Testing the correlations of five spins 1

Let Cᵢⱼ = ⟨Sᵢ·Sⱼ⟩, with ħ = 1. Does any state have these values?
  (a) C₁₂ = −1.5, C₁₃ = −0.2, C₁₄ = 0.2, C₁₅ = −0.4, C₂₃ = −1, C₂₄ = 0, C₂₅ = −0.2, C₃₄ = 0.3, C₃₅ = −0.6, C₄₅ = −1.7
  (b) C₁₂ = −1.5, C₁₃ = −0.1, C₁₄ = −0.2, C₁₅ = −0.1, C₂₃ = 0.1, C₂₄ = −0.3, C₂₅ = −0.8, C₃₄ = −0.7, C₃₅ = −1.3, C₄₅ = −0.2
  (c) C₁₂ = 0, C₁₃ = −1.4, C₁₄ = −0.2, C₁₅ = −0.5, C₂₃ = 0, C₂₄ = 0, C₂₅ = 0, C₃₄ = −0.4, C₃₅ = −0.2, C₄₅ = −1.4

(a) Each lies in a pair's range, [−2, 1]. The total spin S of a group fixes Σ Sᵢ·Sⱼ over its pairs at [S(S+1) − Σ s(s+1)]/2, and two groups with largest spins a ≥ b have a scalar product of at least −b(a + 1). So sums of C have floors, which the tables test on each group of sites.

For three sites, the sum over all pairs is at least (0 − 3·2)/2, at S = 0. The sum from each site in turn to the rest, such as C₁₂ + C₁₃, is at least (−1)·3.
sites | all pairs ≥ −3 | each site with the rest ≥ −3
1 2 3 | −2.7 | −1.7, −2.5, −1.2
1 2 4 | −1.3 | −1.3, −1.5, 0.2
1 2 5 | −2.1 | −1.9, −1.7, −0.6
1 3 4 | 0.3 | 0, 0.1, 0.5
1 3 5 | −1.2 | −0.6, −0.8, −1
1 4 5 | −1.9 | −0.2, −1.5, −2.1
2 3 4 | −0.7 | −1, −0.7, 0.3
2 3 5 | −1.8 | −1.2, −1.6, −0.8
2 4 5 | −1.9 | −0.2, −1.7, −1.9
3 4 5 | −2 | −0.3, −1.4, −2.3

For four sites, the sum over all pairs is at least (0 − 4·2)/2, at S = 0. The sum from each site in turn to the rest, such as C₁₂ + C₁₃ + C₁₄, is at least (−1)·4. The three ways of splitting them into two pairs give sums such as C₁₃ + C₁₄ + C₂₃ + C₂₄, of at least (−2)·3.
sites | all pairs ≥ −4 | each site with the rest ≥ −4 | two against two ≥ −6
1 2 3 4 | −2.2 | −1.5, −2.5, −0.9, 0.5 | −1, −2, −1.4
1 2 3 5 | −3.9 | −2.1, −2.7, −1.8, −1.2 | −1.8, −3.5, −2.5
1 2 4 5 | −3.6 | −1.7, −1.7, −1.5, −2.3 | −0.4, −3.6, −3.2
1 3 4 5 | −2.4 | −0.4, −0.5, −1.2, −2.7 | −0.5, −2, −2.3
2 3 4 5 | −3.2 | −1.2, −1.3, −1.4, −2.5 | −0.5, −2.6, −3.3

For five sites, the sum over all pairs is at least (0 − 5·2)/2, at S = 0. The sum from each site in turn to the rest, such as C₁₂ + C₁₃ + C₁₄ + C₁₅, is at least (−1)·5.
sites | all pairs ≥ −5 | each site with the rest ≥ −5
1 2 3 4 5 | −5.1 | −1.9, −2.7, −1.5, −1.2, −2.9

So no state has them: C₁₂ + C₁₃ + C₁₄ + C₁₅ + C₂₃ + C₂₄ + C₂₅ + C₃₄ + C₃₅ + C₄₅ = −1.5 − 0.2 + 0.2 − 0.4 − 1 − 0.2 + 0.3 − 0.6 − 1.7 = −5.1 is 2.0% beyond its floor.

(b) Each lies in a pair's range, [−2, 1].

sites | all pairs ≥ −3 | each site with the rest ≥ −3
1 2 3 | −1.5 | −1.6, −1.4, 0
1 2 4 | −2 | −1.7, −1.8, −0.5
1 2 5 | −2.4 | −1.6, −2.3, −0.9
1 3 4 | −1 | −0.3, −0.8, −0.9
1 3 5 | −1.5 | −0.2, −1.4, −1.4
1 4 5 | −0.5 | −0.3, −0.4, −0.3
2 3 4 | −0.9 | −0.2, −0.6, −1
2 3 5 | −2 | −0.7, −1.2, −2.1
2 4 5 | −1.3 | −1.1, −0.5, −1
3 4 5 | −2.2 | −2, −0.9, −1.5

sites | all pairs ≥ −4 | each site with the rest ≥ −4 | two against two ≥ −6
1 2 3 4 | −2.7 | −1.8, −1.7, −0.7, −1.2 | −0.5, −2.3, −2.6
1 2 3 5 | −3.7 | −1.7, −2.2, −1.3, −2.2 | −0.9, −2.8, −3.7
1 2 4 5 | −3.1 | −1.8, −2.6, −0.7, −1.1 | −1.4, −2.1, −2.7
1 3 4 5 | −2.6 | −0.4, −2.1, −1.1, −1.6 | −2.3, −1.1, −1.8
2 3 4 5 | −3.2 | −1, −1.9, −1.2, −2.3 | −3.1, −1.6, −1.7

sites | all pairs ≥ −5 | each site with the rest ≥ −5
1 2 3 4 5 | −5.1 | −1.9, −2.5, −2, −1.4, −2.4

So no state has them: C₁₂ + C₁₃ + C₁₄ + C₁₅ + C₂₃ + C₂₄ + C₂₅ + C₃₄ + C₃₅ + C₄₅ = −1.5 − 0.1 − 0.2 − 0.1 + 0.1 − 0.3 − 0.8 − 0.7 − 1.3 − 0.2 = −5.1 is 2.0% beyond its floor.

(c) Each lies in a pair's range, [−2, 1].

sites | all pairs ≥ −3 | each site with the rest ≥ −3
1 2 3 | −1.4 | −1.4, 0, −1.4
1 2 4 | −0.2 | −0.2, 0, −0.2
1 2 5 | −0.5 | −0.5, 0, −0.5
1 3 4 | −2 | −1.6, −1.8, −0.6
1 3 5 | −2.1 | −1.9, −1.6, −0.7
1 4 5 | −2.1 | −0.7, −1.6, −1.9
2 3 4 | −0.4 | 0, −0.4, −0.4
2 3 5 | −0.2 | 0, −0.2, −0.2
2 4 5 | −1.4 | 0, −1.4, −1.4
3 4 5 | −2 | −0.6, −1.8, −1.6

sites | all pairs ≥ −4 | each site with the rest ≥ −4 | two against two ≥ −6
1 2 3 4 | −2 | −1.6, 0, −1.8, −0.6 | −1.6, −0.6, −1.8
1 2 3 5 | −2.1 | −1.9, 0, −1.6, −0.7 | −1.9, −0.7, −1.6
1 2 4 5 | −2.1 | −0.7, 0, −1.6, −1.9 | −0.7, −1.9, −1.6
1 3 4 5 | −4.1 | −2.1, −2, −2, −2.1 | −1.3, −3.7, −3.2
2 3 4 5 | −2 | 0, −0.6, −1.8, −1.6 | −0.6, −1.8, −1.6

So no state has them: C₁₃ + C₁₄ + C₁₅ + C₃₄ + C₃₅ + C₄₅ = −1.4 − 0.2 − 0.5 − 0.4 − 0.2 − 1.4 = −4.1 is 2.5% beyond its floor.